Three-index conditions on a few orbitals: HOOH⁺ with O1–O2 at 1.9 Å, (9e, 8o)

The model geometry is planar C2h, with these bond lengths in Å: O1–O2 1.28; O1–H1, O2–H2 1.00. Angle: H1–O1–O2 106°. Dihedral: H1–O1–O2–H2 180°. From there O1–O2 is set to 1.9 Å, the pieces moving rigidly. H is the Coulomb Hamiltonian of 9 electrons in the 8 natural orbitals of a ²Bg CASSCF/cc-pVDZ solution, with 4 inner orbitals (2 ag, 2 bu) kept full. This finite model is defined by its integrals in double precision, and its lower bounds say nothing about the continuum.

Orbitals (C2h labels; main atomic weights):
1 (bu): mixed; O 2p 68%, H 1s 25%
2 (ag): mixed; O 2p 70%, H 1s 25%
3 (au): π(O1–O2); O 2p 100%
4 (ag): σ(O1–O2); O 2p 100%
5 (bg): π*(O1–O2); O 2p 100%
6 (bu): σ*(O1–O2); O 2p 97%
7 (bu): σ*(O–H); H 1s 65%, O 2p 17%, non-valence 12%
8 (ag): σ*(O–H); H 1s 61%, O 2p 18%, non-valence 12%

The determinant Φ with occupations |22221000⟩ and unpaired spins up lies at −150.2287 hartree. E is H's lowest doublet eigenvalue, in millihartree (mEh) from there, and −E will be called the correlation energy. On which orbitals must T1 and T2′ be imposed to mend the DQG lower bound?

Energy bounds are rounded outwards (lower ones down, upper ones up). The gaps and percentages that follow come from the printed numbers.

⟨H⟩ is linear in the one- and two-electron density matrices (the moments), so its minimum under conditions that every state obeys is a lower bound, here certified in interval arithmetic. The minimizing moments are called the optimum. With annihilators a, occupations n = a†a and their total N, ⟨B†B⟩ ≥ 0 for any linear combination B of monomials aa (D), a†a† (Q) or a†a (G). For aaa (T1) or a†aa (T2), the three-electron terms cancel in ⟨B†B + BB†⟩ ≥ 0. T2′ is ⟨B†B + CC†⟩ ≥ 0, where C is of type a†aa and B adds single annihilators to it. With S_z = S = 1/2, the sum rules are ⟨X(N↑ − 5)⟩ = ⟨X(N↓ − 4)⟩ = ⟨XS₊⟩ = 0 for X = 1 or a†a.

Full CI (574 ²Bg functions) gives a state Ψ with the leading weights |22221000⟩ 0.814, |22112100⟩ 0.089, |22201200⟩ 0.060, |11221011⟩ 0.0075, |22021200⟩ 0.0043, |21211110⟩ 0.0027 and occupations 1.975, 1.973, 1.892, 1.773, 1.099, 0.237, 0.026, 0.025. Another doublet lies only about 43 mEh higher, so an optimum may resemble a mixture of states more than Ψ. Ψ proves E ≤ −242.10 and is numerically exact, so a lower bound's gap to that is its own slack. DQG gives E ≥ −279.1 in 1.3 s, a gap of 37.0 mEh, or 15% of the correlation energy.

Restricted to k orbitals, T1 and T2′ are matrices with one row for each operator, or C(2k,3) + 2k C(2k,2) + 2k rows. The DQG optimum, with (uncertified) occupations 1.972, 1.967, 1.799, 1.678, 1.138, 0.387, 0.030, 0.030, violates them by over 10⁻⁵ on 6 of the 28 pairs, 37 of the 56 triples and 69 of the 70 quadruples of orbitals. An eigenvalue is the least value of a condition's mean square over B with coefficients of norm 1. Each line below adds the conditions on one of the most violated sets to DQG, or on all sets of a size at once, as separate matrices.
orbitals | rows | lowest eigenvalue | E ≥ | DQG gap closed
{4,6} | 32 | −0.012 | −279.0 | 0.3%
{3,5} | 32 | −0.0042 | −279.1 | 0%
{4,5,6} | 116 | −0.024 | −278.7 | 1.1%
{3,4,6} | 116 | −0.020 | −278.6 | 1.4%
{2,4,6} | 116 | −0.013 | −279.0 | 0.3%
{3,4,5,6} | 288 | −0.058 | −269.7 | 25%
{2,4,5,6} | 288 | −0.026 | −278.6 | 1.4%
{1,4,5,6} | 288 | −0.025 | −278.6 | 1.4%
{4,5,6,7} | 288 | −0.025 | −278.7 | 1.1%
all pairs | 896 | – | −279.0 | 0.3%
all triples | 6496 | – | −277.7 | 3.8%

Now grow the best of those quadruples, 3 [π(O1–O2)], 4 [σ(O1–O2)], 5 [π*(O1–O2)] and 6 [σ*(O1–O2)], by adding each time the orbital that exposes the lowest eigenvalue. The DQG optimum violates T1 on the set. Take B₁ = a₄↓a₄↑a₃↓ and B₂ = a₆↓a₅↓a₄↑ (braces are anticommutators).
rounded mean of | Ψ | DQG
{B₁†, B₁} = n₃↓n₄↑n₄↓ + (1−n₃↓)(1−n₄↑)(1−n₄↓) = 1 − n₃↓ − n₄↑ − n₄↓ + n₃↓n₄↑ + n₃↓n₄↓ + n₄↑n₄↓ | 0.835 | 0.781
{B₂†, B₂} = n₄↑n₅↓n₆↓ + (1−n₄↑)(1−n₅↓)(1−n₆↓) | 0.022 | 0.040
{B₁†, B₂} = −[n₄↑ + (1−n₄↑)]a†₃↓a†₄↓a₆↓a₅↓ = −a†₃↓a†₄↓a₆↓a₅↓ | 0.133 | 0.219
In the last column the cross term's size exceeds the Cauchy–Schwarz limit √(0.781×0.040) = 0.177. For B = B₁ − 3B₂, ⟨B†B + BB†⟩ = 0.781 + 9×0.040 − 6×0.219 = −0.173, against 0.235 in Ψ.
The DQG optimum violates T2′ on the set. Take B₁ = a†₄↑a₆↓a₅↓ and B₂ = a†₄↑a₄↓a₃↓.
rounded mean of | Ψ | DQG
{B₁†, B₁} = (1−n₄↑)n₅↓n₆↓ + n₄↑(1−n₅↓)(1−n₆↓) = n₄↑ − n₄↑n₅↓ − n₄↑n₆↓ + n₅↓n₆↓ | 0.834 | 0.783
{B₂†, B₂} = n₃↓(1−n₄↑)n₄↓ + (1−n₃↓)n₄↑(1−n₄↓) | 0.023 | 0.037
{B₁†, B₂} = [(1−n₄↑) + n₄↑]a†₅↓a†₆↓a₄↓a₃↓ = a†₅↓a†₆↓a₄↓a₃↓ | −0.133 | −0.219
In the last column the cross term's size exceeds the Cauchy–Schwarz limit √(0.783×0.037) = 0.170. For B = B₁ + 3B₂, ⟨B†B + BB†⟩ = 0.783 + 9×0.037 − 6×0.219 = −0.198, against 0.243 in Ψ. With 288 rows on {3,4,5,6} (1.4 s), E ≥ −269.7: 25% of the DQG gap is closed.

Adding orbital 1, 2, 7 or 8 would expose an eigenvalue of −0.011, −0.0098, −0.0067 or −0.0036, so 1 [mixed] is next. The previous optimum violates T1 on the enlarged set. Take B₁ = a₆↓a₃↓a₁↓ and B₂ = a₆↓a₅↓a₄↓.
rounded mean of | Ψ | optimum
{B₁†, B₁} = n₁↓n₃↓n₆↓ + (1−n₁↓)(1−n₃↓)(1−n₆↓) = 1 − n₁↓ − n₃↓ − n₆↓ + n₁↓n₃↓ + n₁↓n₆↓ + n₃↓n₆↓ | 0.064 | 0.062
{B₂†, B₂} = n₄↓n₅↓n₆↓ + (1−n₄↓)(1−n₅↓)(1−n₆↓) | 0.001 | 0.000
{B₁†, B₂} = [n₆↓ + (1−n₆↓)]a†₁↓a†₃↓a₅↓a₄↓ = a†₁↓a†₃↓a₅↓a₄↓ | 0.000 | −0.016
In the last column B₂ has a mean square of about zero, which by Cauchy–Schwarz leaves no room for such a cross term. For B = B₁ + 3B₂, ⟨B†B + BB†⟩ = 0.062 + 9×0.000 − 6×0.016 = −0.034, against 0.073 in Ψ.
The previous optimum violates T2′ on the enlarged set. Take B₁ = a†₁↑a₅↓a₃↓ and B₂ = a†₁↑a₄↓a₁↓.
rounded mean of | Ψ | optimum
{B₁†, B₁} = (1−n₁↑)n₃↓n₅↓ + n₁↑(1−n₃↓)(1−n₅↓) = n₁↑ − n₁↑n₃↓ − n₁↑n₅↓ + n₃↓n₅↓ | 0.0046 | 0.0169
{B₂†, B₂} = (1−n₁↑)n₁↓n₄↓ + n₁↑(1−n₁↓)(1−n₄↓) | 0.0070 | 0.0025
{B₁†, B₂} = [(1−n₁↑) + n₁↑]a†₃↓a†₅↓a₄↓a₁↓ = a†₃↓a†₅↓a₄↓a₁↓ | 0.0002 | 0.0078
In the last column the cross term's size exceeds the Cauchy–Schwarz limit √(0.0169×0.0025) = 0.0065. For B = B₁ − 2B₂, ⟨B†B + BB†⟩ = 0.0169 + 4×0.0025 − 4×0.0078 = −0.0043, against 0.0318 in Ψ. With 580 rows on {1,3,4,5,6} (1.6 s), E ≥ −269.1: 27% of the DQG gap is closed.

Adding orbital 2, 7 or 8 would expose an eigenvalue of −0.010, −0.0045 or −0.0061, so 2 [mixed] is next. The previous optimum violates T1 on the enlarged set. Take B₁ = a₅↓a₃↓a₂↓ and B₂ = a₅↓a₄↓a₃↓.
rounded mean of | Ψ | optimum
{B₁†, B₁} = n₂↓n₃↓n₅↓ + (1−n₂↓)(1−n₃↓)(1−n₅↓) = 1 − n₂↓ − n₃↓ − n₅↓ + n₂↓n₃↓ + n₂↓n₅↓ + n₃↓n₅↓ | 0.0109 | 0.0214
{B₂†, B₂} = n₃↓n₄↓n₅↓ + (1−n₃↓)(1−n₄↓)(1−n₅↓) | 0.0009 | 0.0000
{B₁†, B₂} = −[n₃↓n₅↓ − (1−n₃↓)(1−n₅↓)]a†₂↓a₄↓ = (1 − n₃↓ − n₅↓)a†₂↓a₄↓ | −0.0005 | −0.0086
In the last column B₂ has a mean square of about zero, which by Cauchy–Schwarz leaves no room for such a cross term. For B = B₁ + 2B₂, ⟨B†B + BB†⟩ = 0.0214 + 4×0.0000 − 4×0.0086 = −0.0130, against 0.0125 in Ψ.
The previous optimum violates T2′ on the enlarged set. Take B₁ = a†₁↑a₄↓a₂↓ and B₂ = a†₂↑a₄↓a₁↓.
rounded mean of | Ψ | optimum
{B₁†, B₁} = (1−n₁↑)n₂↓n₄↓ + n₁↑(1−n₂↓)(1−n₄↓) = n₁↑ − n₁↑n₂↓ − n₁↑n₄↓ + n₂↓n₄↓ | 0.007 | 0.014
{B₂†, B₂} = n₁↓(1−n₂↑)n₄↓ + (1−n₁↓)n₂↑(1−n₄↓) | 0.008 | −0.001
{B₁†, B₂} = −[n₄↓ + (1−n₄↓)]a†₂↑a†₂↓a₁↓a₁↑ = −a†₂↑a†₂↓a₁↓a₁↑ | −0.005 | −0.008
The last column's −0.001 for B₂ is already impossible, and the cross term makes it worse. For B = B₁ + 2B₂, ⟨B†B + BB†⟩ = 0.014 − 4×0.001 − 4×0.008 = −0.022, against 0.019 in Ψ. With 1,024 rows on {1,2,3,4,5,6} (2.9 s), E ≥ −267.4: 32% of the DQG gap is closed.

Adding orbital 7 or 8 would expose an eigenvalue of −0.0096 or −0.012, so 8 [σ*(O–H)] is next. With 1,652 rows on {1,2,3,4,5,6,8} (6.0 s), E ≥ −265.0: 38% of the DQG gap is closed.

Orbital 7 [σ*(O–H)] comes last. With 2,496 rows on {1,2,3,4,5,6,7,8} (13 s), E ≥ −254.43: 67% of the DQG gap is closed, and 12.33 mEh (5.1% of the correlation energy) is left.

So 7 of the 8 orbitals, with 66% of the rows, bring 57% of what all 8 gain.